Nine impenetrable particles of unequal masses

Point particles of masses 2, 1, 2, 2, 3, 1, 1, 2 and 3 keep that order in a hard box of length 1. H = −Σ(1/mᵢ)∂ᵢ², and ψ vanishes at every contact, so this is a billiard in a 9-simplex. Bound its ground energy E, in units of π².

Bounds are rounded outwards (lower ones down, upper ones up). Percentages come from the printed bounds.

Equal masses m are free fermions with E = 285/m, and adding mass lowers E, so 95 ≤ E ≤ 285.

Let s₀, …, s₉ be the gaps. Their product φ is positive, and its local energy Hφ/φ, whose minimum is a lower bound (Barta), is 1/(s₀s₁) + 2/(s₁s₂) + 1/(s₂s₃) + 1/(s₃s₄) + 2/(3s₄s₅) + 2/(s₅s₆) + 2/(s₆s₇) + 1/(s₇s₈) + 2/(3s₈s₉). Apply AM–GM with the weights (7, 8, 5, 6, 4, 8, 8, 5, 7)/58. The resulting monomial is least at s = (7, 15, 13, 11, 10, 12, 16, 13, 12, 7)/116, so π²E ≥ 8×58³/(7¹⁴·8²⁴·10²⁰·11¹¹·12³⁴·13²⁶·14⁷·15¹⁵·16¹⁶·21⁷)^(1/58), or E ≥ 103.0.

Dropping the kinetic energy of every (k + 1)-th particle turns it into a wall that may stand anywhere. A block between walls costs e/length², and by Hölder the blocks together cost at least (Σ∛e)³. Unequal blocks are triangles and tetrahedra, certified by finite elements. Their e and all cube roots are rounded down.

k | frozen particles | blocks' masses and e | cost
1 | 1, 3, 5, 7, 9 | (1) 1; (2) 1/2; (1) 1; (2) 1/2 | (1 + 0.793 + 1 + 0.793)³ ≥ 46.11
1 | 2, 4, 6, 8 | (2) 1/2; (2) 1/2; (3) 1/3; (1) 1; (3) 1/3 | (0.793 + 0.793 + 0.693 + 1 + 0.693)³ ≥ 62.66
2 | 1, 4, 7 | (1, 2) 3.643; (3, 1) 3.111; (2, 3) 2.062 | (1.538 + 1.459 + 1.272)³ ≥ 77.79
2 | 2, 5, 8 | (2) 1/2; (2, 2) 5/2; (1, 1) 5; (3) 1/3 | (0.793 + 1.357 + 1.709 + 0.693)³ ≥ 94.32
2 | 3, 6, 9 | (2, 1) 3.643; (2, 3) 2.062; (1, 2) 3.643 | (1.538 + 1.272 + 1.538)³ ≥ 82.19
3 | 1, 5, 9 | (1, 2, 2) 9.163; (1, 1, 2) 11.25 | (2.092 + 2.240)³ ≥ 81.29
3 | 2, 6 | (2) 1/2; (2, 2, 3) 6.125; (1, 2, 3) 8.116 | (0.793 + 1.829 + 2.009)³ ≥ 99.31
3 | 3, 7 | (2, 1) 3.643; (2, 3, 1) 8.346; (2, 3) 2.062 | (1.538 + 2.028 + 1.272)³ ≥ 113.2
3 | 4, 8 | (2, 1, 2) 8.892; (3, 1, 1) 10.12; (3) 1/3 | (2.071 + 2.163 + 0.693)³ ≥ 119.6

Each particle moves in k of its k + 1 rows, so E ≥ 46.11 + 62.66 ≥ 108.7, E ≥ (77.79 + 94.32 + 82.19)/2 ≥ 127.1 and E ≥ (81.29 + 99.31 + 113.2 + 119.6)/3 ≥ 137.8. From above, try Πsᵃ, with a power a for each gap.

gap | adjacent Σ1/m | a | Σ(1/m)/(2a − 1) | mean s
s₀ | 1/2 | 1 | 1/2 | 3/37 = 0.081
s₁ | 1/2 + 1 = 3/2 | 3/2 | 3/4 | 4/37 = 0.108
s₂ | 1 + 1/2 = 3/2 | 3/2 | 3/4 | 4/37 = 0.108
s₃ | 1/2 + 1/2 = 1 | 5/4 | 2/3 | 3.5/37 = 0.095
s₄ | 1/2 + 1/3 = 5/6 | 5/4 | 5/9 | 3.5/37 = 0.095
s₅ | 1/3 + 1 = 4/3 | 3/2 | 2/3 | 4/37 = 0.108
s₆ | 1 + 1 = 2 | 7/4 | 4/5 | 4.5/37 = 0.122
s₇ | 1 + 1/2 = 3/2 | 3/2 | 3/4 | 4/37 = 0.108
s₈ | 1/2 + 1/3 = 5/6 | 5/4 | 5/9 | 3.5/37 = 0.095
s₉ | 1/3 | 1 | 1/3 | 3/37 = 0.081

With Σ(2a + 1) = 37 and the fourth column's sum, Dirichlet's integral gives π²E ≤ 36×35×(1139/180)/4. A polynomial factor improves on it:

degree | terms | E ≤ | excess over 137.8 | time
0 | 1 | 202.0 | 47% | 6 ms
1 | 10 | 200.2 | 45% | 5 ms
2 | 55 | 184.5 | 34% | 10 ms
3 | 220 | 180.6 | 31% | 70 ms

So 137.8 ≤ E ≤ 180.6, where the lower bound is that of k = 3. The last trial state has the mean gaps (0.079, 0.112, 0.112, 0.098, 0.093, 0.108, 0.124, 0.112, 0.092, 0.070).